Exactly solvable pieces for the spin-1 Heisenberg model on a five-coordinated trigonal net, J = (1, 2/3, 2/3)

Spins 1 sit on an infinite five-coordinated trigonal net. Its 3D cell has six sites (A1 to A6), and A4(1,0,1) is A4 shifted by (1,0,1) cells. Each cell's 15 bonds form three symmetry classes:
class 1, J₁ = 1: A1–A4(1,0,1), A2–A6(1,1,−1), A3–A5(0,1,1) (making dimers)
class 2, J₂ = 2/3: A1–A1(0,0,1), A2–A2(0,0,1), A3–A3(0,0,1), A4–A4(0,0,1), A5–A5(0,0,1), A6–A6(0,0,1) (making chains)
class 3, J₃ = 2/3: A1–A2, A1–A5, A2–A3, A3–A4, A4–A6, A5–A6 (making hexagons)
H = Σ J Sᵢ·Sⱼ counts each bond once, with ħ = 1. Bound the ground-state energy per site, e.

Decimal bounds are rounded outwards (lower ones down, upper ones up). Gaps and percentages come from the printed numbers.

Let cₖ be the mean of ⟨S·S⟩ over class k. The classes have 1/2, 1 and 1 bonds per site, so e = (1/2)c₁ + (2/3)c₂ + (2/3)c₃. An operator inequality on a small piece, averaged over its symmetry copies, constrains c₁, c₂ and c₃ in any state. Minimizing e under such constraints gives a lower bound. A piece's sites are numbered as listed, and a sum of spins shares its letter with its quantum number.

Single bonds allow −2 ≤ c₁, c₂, c₃ ≤ 1, so e ≥ −11/3, with the optimum c = (−2, −2, −2).

Stars.
(a) On the three-arm star {A1, A1(0,0,1), A1(0,0,−1), A4(1,0,1)}, K = S₂+S₃+S₄ and T = S₁+K give S₁·K = (1/2)T(T+1) − (1/2)K(K+1) − 1, with minimum −4 at (K, T) = (3, 2) (next −3 at (2, 1), then −2 at (1, 0)). Its bonds 1–4 (class 1) and 1–2, 1–3 (class 2) give c₁ + 2c₂ ≥ −4, which the last optimum's −6 violates.
(b) On the four-arm star {A1, A2, A5, A1(0,0,1), A4(1,0,1)}, K = S₂+S₃+S₄+S₅ and T = S₁+K give S₁·K = (1/2)T(T+1) − (1/2)K(K+1) − 1, with minimum −5 at (K, T) = (4, 3) (next −4 at (3, 2), then −3 at (2, 1)). Its bonds 1–5 (class 1), 1–4 (class 2) and 1–2, 1–3 (class 3) give c₁ + c₂ + 2c₃ ≥ −5, which the last optimum's −8 violates.
By (a) and (b), e = (1/6)(c₁ + 2c₂) + (1/3)(c₁ + c₂ + 2c₃) ≥ −2/3 − 5/3 = −7/3, now at c = (−2, −1, −1).

Complete multipartite pieces.
(c) On the square {A1, A2(0,0,1), A2, A1(0,0,1)} (opposite corners first), K = S₁+S₂, L = S₃+S₄ and T = K+L give K·L = (1/2)T(T+1) − (1/2)L(L+1) − (1/2)K(K+1), with minimum −6 at (K, L, T) = (2, 2, 0) (next −5 at (2, 2, 1)). Its bonds 1–4, 2–3 (class 2) and 1–3, 2–4 (class 3) give 2c₂ + 2c₃ ≥ −6, which the last optimum's −4 satisfies.
They gain nothing, as c = (−2, −1, −1) still satisfies both inequalities kept for these pieces. The other is 2c₁ + 2c₂ ≥ −6, from equal weights on the square {A1, A4(1,0,0), A1(0,0,−1), A4(1,0,1)} (opposite corners first).

Trial states give upper bounds.
Point the spins in a plane, with A1 at 0°, A2 at 165°, A3 at 0°, A4 at 165°, A5 at 165°, A6 at 0°, and turn them by 240°, 240° and 165° per cell along the three axes. Then c₁ = cos 150°, c₂ = cos 165° and c₃ = cos 165°, so e ≤ −1.7209.
Put A2, A4 and A5 down and A1, A3 and A6 up, reversing with each step along the second or third axis. Then 2 of 3, 6 of 6 and 6 of 6 bonds are antiparallel, so c = (−1/3, −1, −1) and e ≤ −3/2 = −1.5.
On each antiparallel bond, with i up and j down, now apply exp(−2iθ SˣᵢSʸⱼ), and write s = sin θ, u = cos θ. These gates commute, and a partner of spin S shortens a site's mean spin by u^(2S). Summing 2S over a site's partners gives m = 8 (A1, A4) and 10 (A2, A3, A5, A6). With g = uᵐ⁻¹, a gated bond's ⟨S·S⟩ is multiplied by gᵢgⱼ + s(gᵢ + gⱼ), and any other's by u^(2S) for each partner that its ends don't share:
  c₁ = (1/3)u¹⁶ − (2/3)u¹⁸ − (4/3)su⁹
  c₂ = −(1/3)u¹⁴ − (2/3)u¹⁸ − (2/3)su⁷ − (4/3)su⁹
  c₃ = −(2/3)u¹⁶ − (1/3)u¹⁸ − (2/3)su⁷ − (4/3)su⁹
At s = 0.12, c ≈ (−0.4382, −1.1122, −1.1121) and e ≤ −1.7019.

Each row keeps the pieces above it, except in the last column. Gaps run from the exact fractions above to the −1.7209 of the coplanar state, relative to its magnitude.
pieces added | inequalities kept for these pieces (the strongest for each left side) | e ≥ | gap | e ≥ from these and single bonds
single bonds | 6 | −3.6667 | 113% | −3.6667
stars | 13 | −2.3334 | 36% | −2.3334
complete multipartite pieces | 2 | −2.3334 | 36% | −3.0000
The last column also rests on:
  for complete multipartite pieces, e = (1/2)c₁ + (1/3)(2c₂ + 2c₃) ≥ −1 − 2 = −3
Of the inequalities kept in all rows together, eleven aren't printed above, as no bound in the table needs them.

So −2.3334 ≤ e ≤ −1.7209. The coplanar state, with c ≈ (−0.86603, −0.96593, −0.96593), leaves slack 1.2021 in (a) and 1.2362 in (b). Multiplied by 1/6 and 1/3, that is 33% and 67% of the gap of 0.6125. With e ≤ −1.7209, single bonds and the lettered inequalities force c₁ ≤ 0.559; c₂ ≤ 0.838; c₃ ≤ −0.081.

Varying J₂ alone also uses:
  c₁ + 2c₃ ≥ −4, from equal weights on the three-arm star {A1, A2, A5, A4(1,0,1)}
  2c₂ + c₃ ≥ −4, from equal weights on the three-arm star {A1, A2, A1(0,0,1), A1(0,0,−1)}
  c₁ + 2c₂ + 2c₃ ≥ −6, from equal weights on the five-arm star {A1, A2, A5, A1(0,0,1), A1(0,0,−1), A4(1,0,1)}
The bound is then a broken line:
J₂ | optimal c | e ≥
0 to 1 | (−2, −1, −1) | −5/3 − J₂
1 to 2 | (−1, −3/2, −1) | −7/6 − (3/2)J₂